Ground-state phase diagram of the hard-core lattice gas on the stretched triangular lattice

The infinite stretched triangular lattice consists of the integer points (x, y) with x + y even, with metric R² = x² + 5y². Each site has an occupation n = 0 or 1, and H = Σ V nᵢnⱼ − Σ μ nᵢ, counting each pair once, with couplings labelled by symmetry class. No two particles may form a pair of class 1.

class | R² | example | pairs per site
1 | 4 | (0,0) to (2,0) | 1
2 | 6 | (0,0) to (1,1) | 2
3 | 14 | (0,0) to (3,1) | 2
4 | 16 | (0,0) to (4,0) | 1

Bound the ground-state energy per site, E₀, for all real V₂, V₃, V₄ and μ.

With spatial averages θ = ⟨n⟩ and P = ⟨nᵢnⱼ⟩, the energy per site is E = −μθ + 2V₂P₂ + 2V₃P₃ + V₄P₄. An inequality that holds in every state of a small cluster can be averaged over all the cluster's symmetry images. That makes it a linear constraint on these moments in any configuration, periodic or not. Below, a, b, c, … are the values on a cluster's sites, in order, and brackets give the classes of their pairs.

On the triangle a (0,0), b (2,0), c (1,1) [ab excluded; ac, bc in class 2], the integer N = a+b−c has ⟨N⟩ = θ and ⟨N²⟩ = 3θ − 4P₂, so N(N−1) ≥ 0 gives L₁ = θ − 2P₂ ≥ 0.
On the triangle a (0,0), b (4,0), c (1,1) [ac in 2; bc in 3; ab in 4], (b+c−a)(b+c−a−1) ≥ 0 gives L₂ = θ − P₂ + P₃ − P₄ ≥ 0.
On the sites of L₂, (a−b+c)(a−b+c−1) ≥ 0 gives L₃ = θ + P₂ − P₃ − P₄ ≥ 0.
On (−2,0), (0,0), (2,0) [ab, bc excluded; ac in 4], (a+b+c−1)(a+b+c−2) ≥ 0 gives L₄ = 1 − 3θ + P₄ ≥ 0.
On the parallelogram a (0,0), b (2,0), c (−1,1), d (1,1) [ab, cd excluded; ac, ad, bd in 2; bc in 3], N = a+b+c+d has ⟨N⟩ = 4θ and ⟨N²⟩ = 4θ + 6P₂ + 2P₃, so (N−1)(N−2) ≥ 0 gives L₅ = 1 − 4θ + 3P₂ + P₃ ≥ 0.
On a (−2,0), b (0,0), c (2,0), d (−1,1), e (1,1) [ab, bc, de excluded; ad, bd, be, ce in 2; ae, cd in 3; ac in 4], N = a+b+c−d−e has ⟨N⟩ = θ and ⟨N²⟩ = 5θ − 8P₂ − 4P₃ + 2P₄, so N(N−1) ≥ 0 gives L₆ = 2θ − 4P₂ − 2P₃ + P₄ ≥ 0.
On the sites of L₆, N = a+b+c+d+e has ⟨N⟩ = 5θ and ⟨N²⟩ = 5θ + 8P₂ + 4P₃ + 2P₄, so (N−1)(N−2) ≥ 0 gives L₇ = 1 − 5θ + 4P₂ + 2P₃ + P₄ ≥ 0.

These, with the obvious P₂ ≥ 0, P₃ ≥ 0 and P₄ ≥ 0, enclose a polytope with 7 vertices. As E is linear, its least value at a vertex bounds E₀ from below.

vertex | k with Lₖ = 0 | θ | P₂ | P₃ | P₄ | E
I | 1, 2, 3, 6 | 0 | 0 | 0 | 0 | 0
II | 1, 2, 3, 4, 5, 6 | 1/2 | 1/4 | 1/4 | 1/2 | (V₂ + V₃ + V₄ − μ)/2
III | 1, 4, 6, 7 | 1/3 | 1/6 | 0 | 0 | (V₂ − μ)/3
IV | 3, 4, 5, 6, 7 | 1/3 | 0 | 1/3 | 0 | (2V₃ − μ)/3
V | 2, 3, 5, 7 | 1/4 | 0 | 0 | 1/4 | (V₄ − μ)/4
VI | 1, 2, 4, 5, 7 | 2/5 | 1/5 | 0 | 1/5 | (2V₂ + V₄ − 2μ)/5
VII | 7 | 1/5 | 0 | 0 | 0 | −μ/5

Periodic structures realize these:
I: the empty lattice.
II: particles only where x − y ≡ 0 mod 4 (2-site cell).
III: particles only where x − y ≡ 0 mod 3 (3-site cell).
IV: particles only where x ≡ 0 mod 3 (3-site cell).
V: particles only at (0,0), with periods (4,0), (2,2) (4-site cell).
VI: particles only where x ≡ 0, 1 mod 5 (5-site cell).
VII: particles only where x ≡ 0 mod 5 (5-site cell).

As all 7 are realized, the bound is always exact. A realized vertex is a ground state wherever no adjacent vertex (in brackets) is lower, for example:
V: μ ≥ V₄ (I), 2V₂ + 2V₃ + V₄ ≥ μ (II), 8V₃ ≥ 3V₄ + μ (IV), 8V₂ ≥ V₄ + 3μ (VI), μ ≥ 5V₄ (VII).
VI: 2μ ≥ 2V₂ + V₄ (I), V₂ + 5V₃ + 3V₄ ≥ μ (II), μ ≥ V₂ + 3V₄ (III), 10V₃ + μ ≥ 6V₂ + 3V₄ (IV), V₄ + 3μ ≥ 8V₂ (V).
VII: μ ≥ 0 (I), 5V₂ ≥ 2μ (III), 5V₃ ≥ μ (IV), 5V₄ ≥ μ (V).

The last table starts from the box in which each moment has its own range, and admits the Lₖ by cluster size. It counts the region's vertices and those that a structure realizes. The searches whose results were kept took 0.02 s, with candidate clusters and inequalities already listed.

inequalities | vertices | realized | relative volume
none | 16 | 1 | 1440
up to 3 sites | 8 | 5 | 2.89
up to 4 sites | 9 | 6 | 1.94
up to 5 sites | 7 | 7 | 1.00